Intermediate Hamiltonians for the sech well

In the continuum in three dimensions, H = −∇² + V(r) (ħ = 1, mass ½), with V(r) = −2 sech(r). Bound the lowest level E with ℓ = 0, by splitting off a solvable Coulomb Hamiltonian H₀ and projecting the rest on N functions. Errors, in brackets, are relative to the binding energy.

Bounds are rounded outwards (lower ones down, upper ones up), and the Sturmians' κ and Z in the safe direction. Errors come from the printed numbers.

Write H = H₀ + W with W > 0. By Cauchy–Schwarz, W ≥ Σ|i⟩(B⁻¹)ᵢⱼ⟨j| for any N functions, where Bᵢⱼ = ⟨i|1/W|j⟩. Bazley takes H₀'s lowest eigenstates, so the levels are bounded below by those of an N×N matrix, but capped at the first level of H₀ that is left out. Ritz's upper bound uses ⟨i|W|j⟩ in place of B⁻¹. Integrals and eigenvalues are enclosed in interval arithmetic, and errors are measured from the middle of a validated node count's interval. The tables give that matrix's lowest eigenvalue, the cap, and the resulting bounds.

For ℓ = 0, −0.229952 < E < −0.229951. The base potential −1.4/r leaves W = 1.4/r − 2 sech(r). H₀'s levels begin −0.49, −0.1225 and −49/900, and its first two reduced radial functions are r e^(−7r/10) and (1 − 7r/20)r e^(−7r/20). In the first, ⟨1/W⟩ ≈ 6.69111, whose inverse 0.149452 replaces ⟨W⟩ ≈ 0.285307. For N = 2, with normalized functions, B ≈ [[6.69111, 0.700703], [0.700703, 6.60373]] and B⁻¹ ≈ [[0.151131, −0.0160361], [−0.0160361, 0.153131]].
N | matrix's lowest | cap | lower | Ritz
1 | −0.3405 | −0.1225 | −0.341 (48%) | −0.204 (11%)
2 | −0.3396 | −49/900 | −0.340 (48%) | −0.206 (10%)
3 | −0.3392 | −49/1600 | −0.340 (48%) | −0.206 (10%)
4 | −0.3391 | −0.0196 | −0.340 (48%) | −0.206 (10%)
6 | −0.3390 | −0.01 | −0.339 (47%) | −0.206 (10%)

The deeper base −7.1/r, tuned for N = 6, has the levels −12.6025, −3.150625 and −5041/3600. In its lowest state, ⟨1/W⟩ ≈ 0.0681595, whose inverse 14.6715 replaces ⟨W⟩ ≈ 23.4005. For N = 2, with normalized functions, B ≈ [[0.0681595, −0.0277296], [−0.0277296, 0.279309]] and B⁻¹ ≈ [[15.2890, 1.51788], [1.51788, 3.73096]].
N | matrix's lowest | cap | lower | Ritz
1 | 2.069 | −3.150625 | −3.16 (1270%) | 10.8 (4800%)
2 | −0.2140 | −5041/3600 | −1.41 (513%) | −0.091 (60%)
3 | −0.2627 | −5041/6400 | −0.788 (243%) | −0.210 (8.7%)
4 | −0.2628 | −0.5041 | −0.505 (120%) | −0.210 (8.7%)
6 | −0.2628 | −0.257194 | −0.263 (14%) | −0.211 (8.2%)
The cap sets the lower bound on E at N = 1, 2, 3 and 4.

Bound Coulomb states are not complete, but the Sturmians Sₙ, which are r e^(−κr) times Laguerre polynomials orthonormal in the weight 1/r, are. With a base −Z/r, they make H₀ + κ² diagonal, with entries 2κ(n + 1) − Z for n = 0, 1, …. Projecting W on Sₙ/r then proves E ≥ −κ² if that diagonal plus B⁻¹ is positive, and no omitted entry is negative. Any Z ≥ 1.4 keeps W positive, and Z is taken about as large as the omitted entries allow. The Ritz column uses its own κ, at which −κ² is its result. For N = 1, κ = 0.51 and Z = 2.03 give the entries −1.01 and 0.01, and B⁻¹ ≈ 1.01036 lifts the first to 0.00036. For N = 2, κ = 0.492 and Z = 2.9 give the entries −1.916, −0.932 and 0.052. Then B ≈ [[0.5162513, 0.06087255], [0.06087255, 0.4184255]], and the sum [[0.0548489, −0.286719], [−0.286719, 1.49962]] has determinant 0.000045.
N | κ | Z | lower | Sturmian Ritz | time
1 | 0.51 | 2.03 | −0.261 (14%) | −0.163 (29%) | 0.1 s
2 | 0.492 | 2.9 | −0.243 (5.7%) | −0.218 (5.2%) | 0.3 s
3 | 0.4848 | 3.8 | −0.2351 (2.2%) | −0.218 (5.2%) | 0.5 s
4 | 0.4813 | 4.8 | −0.2317 (0.76%) | −0.2213 (3.8%) | 0.5 s
6 | 0.47972 | 6.7 | −0.23014 (0.082%) | −0.2281 (0.81%) | 0.8 s
From below, one Sturmian beats the best result with six bound states.